An organic radical with 24 nuclei, in a field

An electron spin 1/2 has H = 300 Sᶻ + Σ A S·I (model values, MHz) with 9 × ¹⁹F (I = 1/2, A = 30), 3 × ¹⁹F (I = 1/2, A = 8), 2 × ²H (I = 1, A = −4), 3 × ¹H (I = 1/2, A = −10), 6 × ¹H (I = 1/2, A = −20) and 1 × ¹⁴N (I = 1, A = −50). Bound the lowest energy E at M = Sᶻ + Σ Iᶻ = −10, 0 and 4.

Bounds are rounded outwards (lower ones down, upper ones up), and the pieces' minima and the coefficients in Hψ/ψ are rounded down. Gains and percentages come from the printed bounds.

A star of bonds has no sign problem, so by Perron–Frobenius each group's total spin K is maximal in the lowest state, K = (9/2, 3/2, 2, 3/2, 3, 1). Give each a piece A S·K + βSᶻ − μm, with m = Sᶻ + Kᶻ. These sum to H − μM if Σβ = 300 + 5μ, and then E ≥ μM + the sum of their minima. Their lower Breit–Rabi levels are −A/4 − μm − ½√(A²(K+½)² + 2Aβm + β²), or AK/2 ± β/2 − μm in the stretched states m = ±(K+½). With μ = 0, β = (251, 49, 0, 0, 0, 0) gives E ≥ −198.381 − 31.331 − 4.000 − 7.500 − 30.000 − 25.000 = −296.212 at every M.

Barta's bound is E ≥ min Hψ/ψ for any ψ > 0, with the off-diagonal elements made negative. View a group as 2K qubits with n up, and take ψ = Π zⁿ. To the diagonal energy, flip-flops add −Σ|A|z(2K − n)/2 with the electron up, and −Σ|A|n/(2z) with it down.

M = −10. The basis state Sᶻ = −1/2, Kᶻ = (−1/2, −3/2, −2, −3/2, −3, −1) gives E ≤ −(300 − 30×1/2 − 8×3/2 + 4×2 + 10×3/2 + 20×3 + 50×1)/2 = −203. With μ = −15.6 the minima are:
  A = 30, β = 358.1, at m = −1: −7.5 − 15.6 − ½√(150² − 21486 + 358.1²) ≥ −202.857
  A = 8, β = 0.5, at m = −1: −2 − 15.6 − ½√(16² − 8 + 0.5²) ≥ −25.478
  A = −4, β = −22.7, at m = −3/2: 1 − 23.4 − ½√(10² − 272.4 + 22.7²) ≥ −31.659
  A = −10, β = −26.9, at m = −2 (stretched): −7.5 + 13.45 − 31.2 ≥ −25.250
  A = −20, β = −52.2, at m = −5/2: 5 − 39 − ½√(70² − 5220 + 52.2²) ≥ −58.520
  A = −50, β = −34.8, at m = −3/2 (stretched): −25 + 17.4 − 23.4 ≥ −31.000
So E ≥ −202.857 − 25.478 − 31.659 − 25.250 − 58.520 − 31.000 + 156 = −218.764. With z = (2.16, 0.223, 0.0836, 0.186, 0.313, 0.725), Hψ/ψ is at least:
  electron up, Σn = 3: −209.765 + 47.4n₁ + 4.892n₂ − 1.833n₃ − 4.07n₄ − 6.87n₅ − 6.875n₆, least at (0, 0, 0, 0, 1, 2): −230.385
  electron down, Σn = 4: −143 − 21.945n₁ − 21.938n₂ − 21.924n₃ − 21.882n₄ − 21.949n₅ − 9.483n₆, least at (0, 0, 0, 0, 4, 0): −230.796
So E ≥ −230.796 by Barta. Diagonalizing 173 states certifies [−218.6536, −218.6535], with ⟨Kᶻ⟩ ≈ (−0.64, −1.49, −2.00, −1.49, −2.96, −0.97).

M = 0. The basis state Sᶻ = −1/2, Kᶻ = (9/2, 3/2, 0, −3/2, −3, −1) gives E ≤ −(300 + 30×9/2 + 8×3/2 + 10×3/2 + 20×3 + 50×1)/2 = −286. With μ = 1.7 the minima are:
  A = 30, β = 208.2, at m = 4: −7.5 − 6.8 − ½√(150² + 49968 + 208.2²) ≥ −184.459
  A = 8, β = 42.1, at m = 1: −2 − 1.7 − ½√(16² + 673.6 + 42.1²) ≥ −29.691
  A = −4, β = 29.4, at m = −1/2: 1 + 0.85 − ½√(10² + 117.6 + 29.4²) ≥ −14.597
  A = −10, β = 9.4, at m = −1: 2.5 + 1.7 − ½√(20² + 188 + 9.4²) ≥ −8.804
  A = −20, β = 14, at m = −7/2 (stretched): −30 − 7 + 5.95 ≥ −31.050
  A = −50, β = 5.4, at m = −3/2 (stretched): −25 − 2.7 + 2.55 ≥ −25.150
So E ≥ −184.459 − 29.691 − 14.597 − 8.804 − 31.050 − 25.150 = −293.751. With z = (2.4, 2.4, 2.4, 1.3, 1.1, 1), Hψ/ψ is at least:
  electron up, Σn = 13: −364.5 + 51n₁ + 13.6n₂ + 2.8n₃ + 1.5n₄ + n₅, least at (0, 0, 2, 3, 6, 2): −348.4
  electron down, Σn = 14: −143 − 21.25n₁ − 5.667n₂ + 1.166n₃ + 1.153n₄ + 0.909n₅, least at (9, 3, 0, 0, 0, 2): −351.251
So E ≥ −351.251 by Barta. Diagonalizing 3014 states certifies [−290.2839, −290.2838], with ⟨Kᶻ⟩ ≈ (4.47, 1.50, −0.003, −1.50, −2.99, −0.99).

M = 4. The basis state Sᶻ = −1/2, Kᶻ = (9/2, 3/2, 2, 1/2, −3, −1) gives E ≤ −(300 + 30×9/2 + 8×3/2 − 4×2 − 10×1/2 + 20×3 + 50×1)/2 = −272. With μ = 4.3 the minima are:
  A = 30, β = 145, at m = 4: −7.5 − 17.2 − ½√(150² + 34800 + 145²) ≥ −164.634
  A = 8, β = 33, at m = 1: −2 − 4.3 − ½√(16² + 528 + 33²) ≥ −27.940
  A = −4, β = 28.5, at m = 3/2: 1 − 6.45 − ½√(10² − 342 + 28.5²) ≥ −17.390
  A = −10, β = 50, at m = 0: 2.5 − ½√(20² + 50²) ≥ −24.426
  A = −20, β = 50, at m = −7/2 (stretched): −30 − 25 + 15.05 ≥ −39.950
  A = −50, β = 15, at m = −3/2 (stretched): −25 − 7.5 + 6.45 ≥ −26.050
So E ≥ −164.634 − 27.940 − 17.390 − 24.426 − 39.950 − 26.050 + 17.2 = −283.19. With z = (2.4, 5.5, 14, 6.2, 1.7, 1.2), Hψ/ψ is at least:
  electron up, Σn = 17: −614 + 51n₁ + 26n₂ + 26n₃ + 26n₄ + 7n₅ + 5n₆, least at (0, 3, 4, 2, 6, 2): −328
  electron down, Σn = 18: −143 − 21.25n₁ − 4.728n₂ + 1.857n₃ + 4.193n₄ + 4.117n₅ + 4.166n₆, least at (9, 3, 4, 0, 2, 0): −332.772
So E ≥ −332.772 by Barta. Diagonalizing 2090 states certifies [−276.823, −276.822], with ⟨Kᶻ⟩ ≈ (4.46, 1.50, 2.00, 0.47, −2.95, −0.99).

Each bound's distance from the upper end of E's enclosure, relative to that end's gain below the basis state. The last two bounds optimize a log ψ that is quadratic in the n's:
M | gain | pieces | Barta | quadratic, lower | quadratic, upper
−10 | 15.6535 | 0.71% | 78% | −218.6544 (<0.01%) | −218.6535 (<0.01%)
0 | 4.2838 | 81% | 1423% | −292.41 (50%) | −290.2802 (0.084%)
4 | 4.822 | 132% | 1160% | −279.97 (65%) | −276.805 (0.35%)